The ²H terms of f¹¹ with contact repulsion: a test of Hund's first rule by pair counting

Eleven spin-½ fermions occupy the 14 states of one l = 3 shell, without spin–orbit coupling. With n_λ the number of pairs of orbital angular momentum λ,
H = 100 n₀ + 27 n₂ + 18 n₄ + 23 n₆,
scaled and rounded from a contact repulsion. Bound E, the lowest of the two ²H terms, and compare it with the term that Hund's rules pick.

Bounds are rounded outwards (lower ones down, upper ones up), and the distance to Hund's term up. Gaps and percentages come from the printed numbers.

Hund's term ⁴I occurs once and contains the determinant with m = 3, …, −3 up and m = 3, 2, 1, 0 down. That has n₀ = 4/7, n₁ = 36/7, n₂ = 20/7, n₃ = 38/3, n₄ = 36/7, n₅ = 445/21 and n₆ = 52/7, so E(⁴I) ≈ 397.71.

Minimizing ⟨H⟩ over mean n_λ ≥ 0, under conditions that every state obeys, bounds E from below. Of the 55 pairs, spin 1/2 makes Y = n₁ + n₃ + n₅ = S(S + 1)/2 + 3·11·9/8 = 75/2 triplets. L = 5 fixes X = 2 n₁ + 6 n₂ + 12 n₃ + 20 n₄ + 30 n₅ + 42 n₆ at 30 + 11·9·12 = 1218. So E ≥ 315.0, at n₃ = 257/18, n₄ = 35/2 and n₅ = 209/9. The squares of the charge and spin multipoles of rank k ≤ 6 can't be negative: G_k = 11 + 2 Σ R_k n_λ ≥ 0 and G′_k = 33 + 2 (Σ_(λ odd) − 3 Σ_(λ even)) R_k n_λ ≥ 0, with the 6j symbol R_k = 7(−1)^λ{3 3 λ; 3 3 k}. The three holes form pairs too. In a channel of w = 2λ + 1 (singlet) or 3(2λ + 1) (triplet) states, reordering the operators counts h_λ = n_λ + w(1 − 2·11/14) ≥ 0 of them, so n₀ ≥ 4/7, n₁ ≥ 36/7, n₂ ≥ 20/7, n₃ ≥ 12, n₄ ≥ 36/7, n₅ ≥ 132/7 and n₆ ≥ 52/7. With v particles unpaired (the seniority), the quasi-spin Casimir gives n₀ = (11 − v)(5 − v)/28. Only v = 3 occurs here, so n₀ = 4/7.

Each step imposes the violated condition that raises the bound most. Only the closest runners-up are named, and bounds come from the unrounded minima.
1. Imposing n₀ ≥ 4/7 gives E ≥ 361.8, at n₀ = 4/7, n₃ = 191/14, n₄ = 237/14 and n₅ = 167/7. In its place, G′₄ (which was −35) would give 359.9, n₆ ≥ 52/7 would give 352.1 and n₂ ≥ 20/7 would give 340.7.
2. G′₄ = 33 − (198 n₀ − 11 n₁ − 99 n₂ + 11 n₃ + 97 n₄ + 17 n₅ + 9 n₆)/33 is −37.0 there. Imposing G′₄ ≥ 0 gives E ≥ 409.9, at n₀ = 4/7, n₁ ≈ 16.33, n₄ = 402/55, n₅ = 741/35 and n₆ ≈ 9.62. In its place, n₆ ≥ 52/7 would give 399.0, n₂ ≥ 20/7 would give 387.5 and G₂ (which was −29) would give 383.0.
3. Imposing n₃ ≥ 12 gives E ≥ 416.5, at n₀ = 4/7, n₁ = 135/14, n₃ = 12, n₄ = 6, n₅ = 111/7 and n₆ = 153/14. In its place, G₃ (which was −22) would give 415.9.
4. Imposing n₂ ≥ 20/7 gives E ≥ 418.5, at n₀ = 4/7, n₁ = 9/2, n₂ = 20/7, n₃ = 12, n₄ = 606/77, n₅ = 21 and n₆ ≈ 6.20. In its place, G′₁ (which was −29) would give 417.7.
5. Imposing n₆ ≥ 52/7 gives E ≥ 424.7, at n₀ = 4/7, n₂ = 20/7, n₃ = 41/2, n₄ = 93/14, n₅ = 17 and n₆ = 52/7. In its place, G₂ (which was −3.5) would give 423.3.
6. Imposing n₁ ≥ 36/7 gains nothing, but moves the minimum to n₀ = 4/7, n₁ = 36/7, n₂ = 20/7, n₃ = 25/2, n₄ = 93/14, n₅ = 139/7 and n₆ = 52/7.
Now all 19 hold. The linear program's multipliers give a certificate, in which no term after the first is negative in this sector. Using Σ n_λ = 55,
H = 2973/7 + 82 h₀ + 9 h₂ + 5 h₆ − 18 (Y − 75/2) ≥ 2973/7.

The best ²H vector in 6 determinants, with n_λ ≈ 0.57, 5.14, 2.94, 12.82, 6.26, 19.54, 7.74, gives E ≤ 427.0. Its excess of 2.3 over 424.7 comes from the certificate's terms (multiplier times value in the unrounded state), led by 5·0.308 for h₆ (67%) and 9·0.0784 for h₂ (31%). The other 2% is rounding. The linear program (2 ms) leaves a gap of 7.8% of 29.3, that vector's distance to ⁴I. For O cubic in the fermion operators, O†O + OO† ≥ 0 has no three-body part. These T1 and T2 conditions (90 ms) don't change the figure.
So 26.9 ≤ E − E(⁴I) ≤ 29.3. The ²H terms obey Hund's first rule, as is proved from step 2 on.

Lower and upper bounds on the lowest term of each of these types, measured from ⁴I:
term | how many | linear program | + T1, T2 | at most
²P | 1 | 26.9 | 26.9 | 33.5
²D | 2 | 26.9 | 26.9 | 27.1
²F | 2 | 26.9 | 26.9 | 36.4
²G | 2 | 26.9 | 26.9 | 27.7
²H | 2 | 26.9 | 26.9 | 29.3
²I | 1 | 27.5 | 28.0 | 32.5
²K | 1 | 30.7 | 30.7 | 30.9
²L | 1 | 34.4 | 34.4 | 34.6